Umbrella motion of protonated oxirane

Let x measure the pyramidal distortion at O in protonated oxirane (SMILES C1C[OH+]1), as mass-weighted distance from planarity along a relaxed path, in units of 1.1 √u Å. In cm⁻¹, on the whole line,

H = −13.9 d²/dx² + V, V = −12903x² + 6777x⁴.

V was fitted to MP2/def2-TZVPP energies for |x| ≤ 1.2 (rms error 100 cm⁻¹); the rounded numbers define H. Bound the lowest even and odd levels, E₀ and E₁, and their difference δ. All claims are about this model, not about experiment.

Bounds, including derived ones and any figure marked "at most", are rounded outwards (lower ones down, upper ones up). Ratios and the percentage come from the printed numbers.

V has minima of −6141.6 at x = ±0.976, with harmonic quantum 1198. A tangent to V as a function of x² is an oscillator that lies under it:

V ≈ −6145.2 + 3.7965x² + 6777(x² − 0.95225)².

Dropping the last term gives E₀ ≥ −6138, from −6145.2 + √(13.9·3.7965). That falls short of the best upper bound below by 99% of the zero-point energy, 591.4. The tangent at x² = 0.9545 gives E₁ ≥ −6109, from −6174.3 + 3√(13.9·34.293).

Bazley and Fox keep part of what was dropped: R² ≥ RPR for any projector P. For that take

V = −21957.48 + 11494.2x² + 6777(x² − 1.8)².

Its oscillator has states |n⟩ at −21957.48 + 399.712(2n + 1), and R = x² − 1.8 has ⟨n|R|n⟩ = 0.01739(2n + 1) − 1.8 and ⟨n + 2|R|n⟩ = 0.01739√((n + 1)(n + 2)). The rest of V is 6777R². With P on the first N states of a given parity, only finitely many levels move. For N = 1, R|0⟩ = −1.783|0⟩ + 0.02459|2⟩, so the even block is

[−22, −297; −297, −19955],

with lowest eigenvalue at least −19960; the first unmoved even level is −18360. The smaller of the two bounds E₀, and is still below the tangent bound. Upper ends in the table are Ritz values in the same N + 1 states.

The width, and δ, are taken from the bounds on E₀ and E₁ before rounding.

N | E₀ | width of E₀ | δ | time
1 | [−19960, −613] | 19000 | ≤ 19000 | 10 ms
5 | [−13586, −3980] | 9600 | ≤ 9300 | 10 ms
10 | [−5895, −5530] | 360 | ≤ 360 | 20 ms
15 | [−5550.2318, −5550.2292] | 0.0025 | ≤ 0.0026 | 20 ms
20 | [−5550.229390, −5550.229389] | 2.0×10⁻⁷ | ≤ 2.3×10⁻⁷ | 30 ms
25 | [−5550.229390, −5550.229389] | 3.4×10⁻¹¹ | [2.2175×10⁻⁸, 2.2215×10⁻⁸] | 30 ms
30 | [−5550.229390, −5550.229389] | 1.6×10⁻¹⁵ | [2.21845×10⁻⁸, 2.21846×10⁻⁸] | 50 ms

The two brackets separate at N = 25. At N = 10 the lower bound on E₀ is off by at most 350 and the upper one by at most 21. The last row also gives E₂ in [−4399.2441, −4399.2440] and E₃ in [−4399.2441, −4399.2440]. Since E₀ < V(0) = 0, the ground state of protonated oxirane dips at planarity; the higher eigenvalues of the last row's matrices show that exactly 12 levels lie below the barrier. The splitting is 665.07 to 665.08 Hz. The semiclassical estimate 1198·exp(−23.585)/√(eπ) = 2.34×10⁻⁸, with the barrier integral at the harmonic level, is 1.05 times δ.

With the same V and other masses, and R chosen afresh for each:

change | kinetic coefficient | N | E₀ | δ | lower end/2.21845×10⁻⁸
D for H on O | 8.22 | 40 | [−5685.48, −5685.47] | [5.3158×10⁻¹², 5.3159×10⁻¹²] | 0.000240
T for H on O | 6.21 | 40 | [−5744.64, −5744.63] | [2.3574×10⁻¹⁴, 2.3575×10⁻¹⁴] | 1.06×10⁻⁶

Gaps and ratios use the printed bounds unless stated. Intermediate decimals and uncertified values are each rounded from full precision. The final bounds are the row N = 30, and the worked block is the row N = 1.